Order of two Bloch levels at Γ in a base-centred orthorhombic lattice with space group Ccc2

A particle in the infinite continuum has H = −∇² + V, with

V = −1.5 C₁ + 0.8 C₂ + C₃
C₁ = sin x sin y cos z
C₂ = sin x sin y sin z
C₃ = cos x cos y cos 2z

The coordinates are the phases bᵢ·r of the conventional cell's reciprocal basis, so ∇² = ∂x² + 0.75∂y² + 1.25∂z², with energies in units of ħ²b₁²/2m. Reciprocal vectors G = (h, j, l) have integer entries with h + j even, and |G|² = h² + 0.75j² + 1.25l².

At Bloch vector k = (0, 0, 0), sector A is odd under (x, y, z) → (−x, y, z + π) and (−x, −y, z). Sector B is even under (−x, y, z + π), and odd under (x, −y, z + π). Bound their lowest levels, E_A and E_B, and Δ = E_B − E_A.

Bounds are rounded outwards (lower ones down, upper ones up). Percentages, and bounds on Δ for this V, come from the printed numbers.

Term by term V ≥ −(1.5×1 + 0.8×1 + 1×1) = −3.3, and subdividing the cell proves V ≥ v = −1.71.

Sector A has symmetrized waves of kinetic energy 1.75, 3, 3, …, of which 16 are needed.

function | kinetic energy t | mean square
f₁ = sin x cos y | 1.75 | 1/4
f₂ = cos x sin y cos z | 3 | 1/8
f₃ = sin 2y sin z | 4.25 | 1/4
f₄ = sin 2y cos z | 4.25 | 1/4
f₅ = sin x cos y sin 2z | 6.75 | 1/8
f₆ = sin x cos y cos 2z | 6.75 | 1/8
f₇ = sin x cos 3y | 7.75 | 1/4
f₈ = cos 2x sin 2y sin z | 8.25 | 1/8
f₉ = cos 2x sin 2y cos z | 8.25 | 1/8
f₁₀ = sin 2x cos 2z | 9 | 1/4
f₁₁ = cos x sin 3y cos z | 9 | 1/8
f₁₂ = sin 2x cos 2y cos 2z | 12 | 1/8
f₁₃ = sin x cos 3y sin 2z | 12.75 | 1/8
f₁₄ = sin x cos 3y cos 2z | 12.75 | 1/8
f₁₅ = cos x sin y cos 3z | 13 | 1/8
f₁₆ = cos x sin 3y cos 3z | 19 | 1/8

C₁f₁ = (1/4) f₄ − (1/4) f₉
C₂f₁ = (1/4) f₃ − (1/4) f₈
C₃f₁ = (1/4) f₁₀ + (1/4) f₁₂
Vf₁ = 0.2 f₃ − 0.375 f₄ − 0.2 f₈ + 0.375 f₉ + 0.25 f₁₀ + 0.25 f₁₂
C₁f₄ = (1/4) f₁ + (1/4) f₆ − (1/4) f₇ − (1/4) f₁₄
C₂f₄ = (1/4) f₅ − (1/4) f₁₃
C₃f₄ = (1/4) f₂ + (1/4) f₁₁ + (1/4) f₁₅ + (1/4) f₁₆
Vf₄ = −0.375 f₁ + 0.25 f₂ + 0.2 f₅ − 0.375 f₆ + 0.375 f₇ + 0.25 f₁₁ − 0.2 f₁₃ + 0.375 f₁₄ + 0.25 f₁₅ + 0.25 f₁₆

So f₁ has energy θ = 1.75, and squared couplings (after normalization) w₃ = 0.2² = 0.04, w₄ = 0.375² = 0.140625, w₈ = 0.2²/2 = 0.02, w₉ = 0.375²/2 = 0.0703125, w₁₀ = 0.25² = 0.0625 and w₁₂ = 0.25²/2 = 0.03125. Orthogonal to f₁ and f₄, H ≥ t + v ≥ 3 − 1.71 = 1.29. So E = 1.277 is a lower bound if the Schur complement of H − E on f₁ and f₄ is nonnegative. Each other function lowers that by at most the product of its couplings over t + v − E, which leaves 1/4 × [[a, b], [b, c]], with
a = 0.473 − 0.04/1.263 − 0.0903125/5.263 − 0.0625/6.013 − 0.03125/9.013 ≥ 0.4103
c = 2.973 − 0.03125/0.013 − 0.0903125/3.763 − 0.140625/4.763 − 0.03125/6.013 − 0.0903125/9.763 − 0.03125/10.013 − 0.03125/16.013 ≥ 0.4961
b = −0.375
As a > 0 and ac ≥ b², E_A ≥ 1.277. From above, f₁ + u f₄ has energy (1.75 − 0.75 u + 4.25 u²)/(1 + u²), and u = 0.15 gives E_A ≤ 1.695.

Sector B starts at t = 1.75, 3, 3, …, of which 16 are needed.

function | t | mean square
g₁ = cos x sin y | 1.75 | 1/4
g₂ = sin x cos y cos z | 3 | 1/8
g₃ = sin 2x sin z | 5.25 | 1/4
g₄ = sin 2x cos z | 5.25 | 1/4
g₅ = cos x sin y sin 2z | 6.75 | 1/8
g₆ = cos x sin y cos 2z | 6.75 | 1/8
g₇ = sin 2y cos 2z | 8 | 1/4
g₈ = sin 2x cos 2y sin z | 8.25 | 1/8
g₉ = sin 2x cos 2y cos z | 8.25 | 1/8
g₁₀ = cos 3x sin y | 9.75 | 1/4
g₁₁ = sin 3x cos y cos z | 11 | 1/8
g₁₂ = cos 2x sin 2y cos 2z | 12 | 1/8
g₁₃ = sin x cos y cos 3z | 13 | 1/8
g₁₄ = cos 3x sin y sin 2z | 14.75 | 1/8
g₁₅ = cos 3x sin y cos 2z | 14.75 | 1/8
g₁₆ = sin 3x cos y cos 3z | 21 | 1/8

C₁g₁ = (1/4) g₄ − (1/4) g₉
C₂g₁ = (1/4) g₃ − (1/4) g₈
C₃g₁ = (1/4) g₇ + (1/4) g₁₂
Vg₁ = 0.2 g₃ − 0.375 g₄ + 0.25 g₇ − 0.2 g₈ + 0.375 g₉ + 0.25 g₁₂
C₁g₄ = (1/4) g₁ + (1/4) g₆ − (1/4) g₁₀ − (1/4) g₁₅
C₂g₄ = (1/4) g₅ − (1/4) g₁₄
C₃g₄ = (1/4) g₂ + (1/4) g₁₁ + (1/4) g₁₃ + (1/4) g₁₆
Vg₄ = −0.375 g₁ + 0.25 g₂ + 0.2 g₅ − 0.375 g₆ + 0.375 g₁₀ + 0.25 g₁₁ + 0.25 g₁₃ − 0.2 g₁₄ + 0.375 g₁₅ + 0.25 g₁₆

Here θ = 1.75, and w₃ = 0.2² = 0.04, w₄ = 0.375² = 0.140625, w₇ = 0.25² = 0.0625, w₈ = 0.2²/2 = 0.02, w₉ = 0.375²/2 = 0.0703125 and w₁₂ = 0.25²/2 = 0.03125. Keeping g₁ and g₄, with E = 1.281 below 3 − 1.71:
a = 0.469 − 0.04/2.259 − 0.0625/5.009 − 0.0903125/5.259 − 0.03125/9.009 ≥ 0.4181
c = 3.969 − 0.03125/0.009 − 0.0903125/3.759 − 0.140625/6.759 − 0.03125/8.009 − 0.03125/10.009 − 0.0903125/11.759 − 0.03125/18.009 ≥ 0.4355
b = −0.375
As a > 0 and ac ≥ b², E_B ≥ 1.281. From above, g₁ + u g₄ has energy (1.75 − 0.75 u + 5.25 u²)/(1 + u²), and u = 0.11 gives E_B ≤ 1.711.

So far −0.414 ≤ Δ ≤ 0.434, which leaves the order open. Now let P project on a sector's n functions of least kinetic energy, listed above or not. Ritz's upper bound ignores the rest. Schur's lower bound keeps the couplings to them, but lowers V to −1.71 among them. Aronszajn's lowers W = V + 1.71 ≥ 0 to WP(PWP)⁻¹PW, and also bounds the second level, which Temple's inequality needs.

sector | n | Ritz (upper) | Schur | Aronszajn | Temple | (upper − best lower)/splitting | time
A | 1 | 1.75 | 1.28 | 1.28 | no bound | 2464% | 4 ms
A | 3 | 1.75 | 1.53 | 1.55 | 0.87 | 1049% | 4 ms
A | 8 | 1.679 | 1.644 | 1.645 | 1.502 | 178% | 5 ms
A | 19 | 1.6554 | 1.6514 | 1.6515 | 1.6251 | 20% | 7 ms
A | 43 | 1.652129 | 1.652102 | 1.652103 | 1.651677 | 0.14% | 11 ms
A | 95 | 1.65210501 | 1.65210481 | 1.65210481 | 1.65209946 | 0.0010% | 26 ms
B | 1 | 1.75 | 1.28 | 1.28 | no bound | 2464% | 4 ms
B | 4 | 1.75 | 1.61 | 1.62 | 1.26 | 682% | 5 ms
B | 9 | 1.699 | 1.662 | 1.663 | 1.467 | 189% | 5 ms
B | 22 | 1.67148 | 1.67113 | 1.67114 | 1.66662 | 1.8% | 7 ms
B | 50 | 1.671211 | 1.671177 | 1.671177 | 1.670456 | 0.18% | 12 ms
B | 112 | 1.67117976 | 1.67117973 | 1.67117973 | 1.67117894 | 0.00016% | 31 ms

Hence 0.01907472 ≤ Δ ≤ 0.01907495, and A is lower. The table's percentages take the splitting as 0.019074835. Among all the levels at this k (uncertified), E_A is band 4 and E_B is band 5.

First-order perturbation theory gives Δ = 0, missing the splitting. Second order gives 1.75 − 0.180625/2.5 − 0.0903125/6.5 − 0.0625/7.25 − 0.03125/10.25 ≈ 1.6521863 for A, which is provably too high, by about 0.43% of |Δ|. For B it gives 1.75 − 0.180625/3.5 − 0.0625/6.25 − 0.0903125/6.5 − 0.03125/10.25 ≈ 1.6714498, which is provably too high, by about 1.4% of |Δ|.

With λV in place of V, the two unrounded second-order sums predict Δ ≈ 0.019264 λ².

λ | predicted | certified Δ
−1 | 0.0193 | [0.0190, 0.0191]
0.25 | 0.00120 | [0.00120, 0.00121]
0.5 | 0.00482 | [0.00480, 0.00481]
1 | 0.0193 | [0.0190, 0.0191]
2 | 0.0771 | [0.0719, 0.0720]
4 | 0.308 | [0.116, 0.117]